Two-orbital bosons with pair exchange on the strained honeycomb lattice at filling 1

Each site of the infinite strained honeycomb lattice (zigzag chains, joined by vertical bonds) holds any number of bosons a and b, with n = n_a + n_b. A site has 2 zigzag bonds and 1 vertical bond.
H = −Σ_zigzag K_ij − ¼ Σ_vertical K_ij + Σ u_i, with K_ij = a_i†a_j + b_i†b_j + h.c. and u = 3.3n(n − 1) − 0.3(a†² + b†²)(a² + b²).
Bound e, the lowest energy per site at mean density ⟨n⟩ = 1.

Bounds and percentage ranges are rounded outwards (lower ends down, upper ends up). Gaps and other percentages come from the printed numbers.

Anderson's bound writes H as a sum of overlapping cluster Hamiltonians h, each at least its lowest level. Single bonds need no chemical potential here. Each h conserves N = Σ n, so small N can be diagonalized (levels at or near the minimum are rounded down, to certified floors). For the tail of large N, h is bounded by a sum of one-site floors, since ±K_ij ≤ n_i + n_j, and (a†² + b†²)(a² + b²) ≤ n² gives u ≥ −3.3n + 3n².
A zigzag bond has h = −K₁₂ + (4/9)(u₁ + u₂). On |b, b⟩, |a, b⟩, |a, a⟩, |b², 0⟩, |ab, 0⟩, |a², 0⟩ (symmetrized) it is [0, 0, 0, −2, 0, 0; 0, 0, 0, 0, −2, 0; 0, 0, 0, 0, 0, −2; −2, 0, 0, 8/3, 0, −4/15; 0, −2, 0, 0, 44/15, 0; 0, 0, −2, −4/15, 0, 8/3]. For N = 0…2 the lowest levels are 0, −1, −1.1324. For whole n the floor is (4/3)n² − (37/15)n ≥ 1.5n − 79/30 on each end, so h ≥ 1.5N − 79/15, which is at least −0.7667 from N = 3 on.
A vertical bond has 1/4 times the h of a zigzag bond.
So e ≥ −1.1324 + 1/2 × (−0.2831) ≥ −1.274.

Trial states bound e from above. The best Gutzwiller product of one-site states that was found has probabilities P(0), P(1), … ≈ 0.161, 0.684, 0.149, 0.006, <0.001, … with a condensate amplitude of 0.83. From its unrounded amplitudes, on-site energy 0.987 and hopping −1.566 give e ≤ −0.579. Products of clusters of 2 sites, holding 1/2 of the zigzag bonds, give −0.638. Those of 3 sites, holding 2/3 of the zigzag bonds, give −0.665.

In the table, a cluster's bonds first have equal weights within a class, each with its share of its ends. Then each u, n and bond gets its own weight. The chemical potential is optimized for every entry. Sectors up to the listed N (lower for a row's smaller clusters) are certified one by one, on symmetric states, which hold the lowest level by Perron–Frobenius. A star is all the bonds at one site. An asterisk means that the tail's floor is reached, so a higher N could do better. Gaps from the reweighted bounds to −0.665 are relative to T = 1.57, the size of the hopping energy in the cluster product.
clusters | sites | N ≤ | states in the largest sector | e ≥ (equal) | e ≥ (reweighted) | gap | seconds
bonds | 2, 2 | 18 | 670 | −1.274 | −1.274 | 39% | 0.7
pairs of adjacent bonds of one class + vertical bonds | 3, 2 | 6 | 246 | −1.056 | −1.036 | 24% | 0.2
stars | 4 | 16 | 125829 | −0.947 | −0.918* | 16% | 170

For the stars, leaving the weights of n or of u unoptimized gives −0.931 or −0.946. With all weights free, also making equivalent sites agree on every P(n) up to n = 4 gives −0.916. Thus −0.916 ≤ e ≤ −0.665, and the Gutzwiller bound is too high by 5.4% to 22% of T.

With the hopping scaled by s, using reweighted pairs of adjacent bonds of one class + vertical bonds:
s | e ≥ | Gutzwiller e ≤
1/4 | −0.069 | 0.000
1/2 | −0.283 | −0.009
3/4 | −0.620 | −0.225
5/4 | −1.498 | −0.995
3/2 | −1.988 | −1.447
2 | −3.012 | −2.412
As e is concave in s, the true hopping energy at s = 1 is at least (−3.012 + 0.665)/1 = −2.347 and at most (−0.665 + 0.069)/0.75 < −0.794.